Casimir bounds for Ni₆ as a singly bridged pair of triangles

All 6 sites are Ni²⁺ (s = 1). H = Σ J Sᵢ·Sⱼ over 7 bonds (model values, cm⁻¹):
J = 20 on 3–4
J = 10 on 1–2, 5–6
J = 8 on 1–3, 2–3, 4–5, 4–6
Bound E₀, the lowest of its 729 energies, by splitting H into solvable pieces.

Bounds are rounded outwards (lower ones down, upper ones up). Gaps come from the printed bounds.

If H is a sum of pieces, E₀ is at least the sum of their lowest eigenvalues. S(A) sums the spins on the sites A, so S(A)² = Σ s(s+1) + 2Σ Sᵢ·Sⱼ. Two such spins of sizes a and b, coupled to c (written a ⊗ b → c), have S(A)·S(B) = [c(c+1) − a(a+1) − b(b+1)]/2. Images are under the 8 symmetries generated by (5 6), (1 2) and (1 5)(2 6)(3 4).

Minimizing each bond, E₀ ≥ −2×10×1×(1 + 1) − 4×8×1×(1 + 1) − 20×1×(1 + 1) = −144. That would need S₃·S(1,2,4) = −3×2 = −6, below its minimum −4.

A star is a site with some of its neighbours. A linear program shares the couplings among stars:
  8 S₃·S(1,2,4) ≥ −8×1×(3 + 1) = −32; likewise S₄·S(3,5,6)
  10 S₁·S₂ ≥ −10×1×(1 + 1) = −20; likewise S₅·S₆
  4 S₃·S₄ ≥ −4×1×(1 + 1) = −8
Pairs in several pieces get their full J: 2×8 + 4 = 20 on 3–4 (and pairs equivalent by symmetry). So E₀ ≥ −2×32 − 2×20 − 8 = −112. No weights do better: ⟨Sᵢ·Sⱼ⟩ = −2 on 1–2, 3–4, 5–6; −1 on 1–3, 2–3, 4–5, 4–6 obeys all such inequalities at this energy. But it makes S(1,2,3)² = 6 + 2×(−2 − 2×1) = −2, below its minimum 0.

Adding triangles:
  4 S(1,2,3)² ≥ 0; likewise S(4,5,6)²
  2 S₁·S₂ ≥ −2×1×(1 + 1) = −4; likewise S₅·S₆
  20 S₃·S₄ ≥ −20×1×(1 + 1) = −40
Pairs in several pieces get their full J: 8 + 2 = 10 on 1–2 (and pairs equivalent by symmetry). Subtract the squares' s(s+1) terms, 24×2 = 48. So E₀ ≥ −2×4 − 40 − 48 = −96.

S(A)², S(B)² and S(A)·S(B) commute, so mixed pieces are solvable too, bonded or not:
  8 S₃·S(1,2,4) + 2 S(1,2,4)² is least at 1 ⊗ 2 → 1: 8×(−3) + 2×6 = −12 [2 images]
  −4 S₃·S(5,6) + 3 S(5,6)² is least at 1 ⊗ 0 → 1: −4×0 + 3×0 = 0 [2 images]
  4 S₃·S₄ ≥ −4×1×(1 + 1) = −8
Pairs in several pieces get their full J: 6 + 4 = 10 on 1–2; 4 − 4 = 0 on 1–4; 2×8 + 4 = 20 on 3–4 (and pairs equivalent by symmetry). Subtract the squares' s(s+1) terms, 24×2 = 48. So E₀ ≥ −2×12 − 8 − 48 = −80.

Any state's mean energy bounds E₀ from above. A collinear state with 2, 3, 5 down frustrates 2–3, 4–6 and gives −20 − 2×10 − 2×8 + 2×8 = −40. In a coupled state Sᵢ acts as gᵢS(A) (projection theorem), with g = 1 at first. Joining A to B adds the energy K times the product S(A)·S(B), where K = Σ J gᵢgⱼ over the bonds between them:
  S₅ with S₆, 1 ⊗ 1 → 0: product (0 − 2 − 2)/2 = −2, K = 10, energy −20.
  S₁ with S₂, 1 ⊗ 1 → 0: product (0 − 2 − 2)/2 = −2, K = 10, energy −20.
  S₃ with S₄, 1 ⊗ 1 → 0: product (0 − 2 − 2)/2 = −2, K = 20, energy −40.
So E₀ ≤ −2×20 − 40 = −80, with S = 0.

method | certified E₀ | relative gap to −80.000
7 bonds | ≥ −144.000 | 80%
+ 12 stars | ≥ −112.000 | 40%
+ 2 triangles | ≥ −96.000 | 20%
5 pieces as above | ≥ −80.000 | 0
SDP, ⟨O†O⟩ ≥ 0 for O linear in the spins (5 moments, <0.1 s) | ≥ −92.801 | 16%
SDP, O quadratic (33 moments, <0.1 s) | ≥ −80.193 | 0.24%
collinear | ≤ −40.000 | 50%
coupled | ≤ −80.000 | 0

The bounds meet: E₀ = −80 cm⁻¹ exactly, and the coupled state minimizes every piece of the last split at once.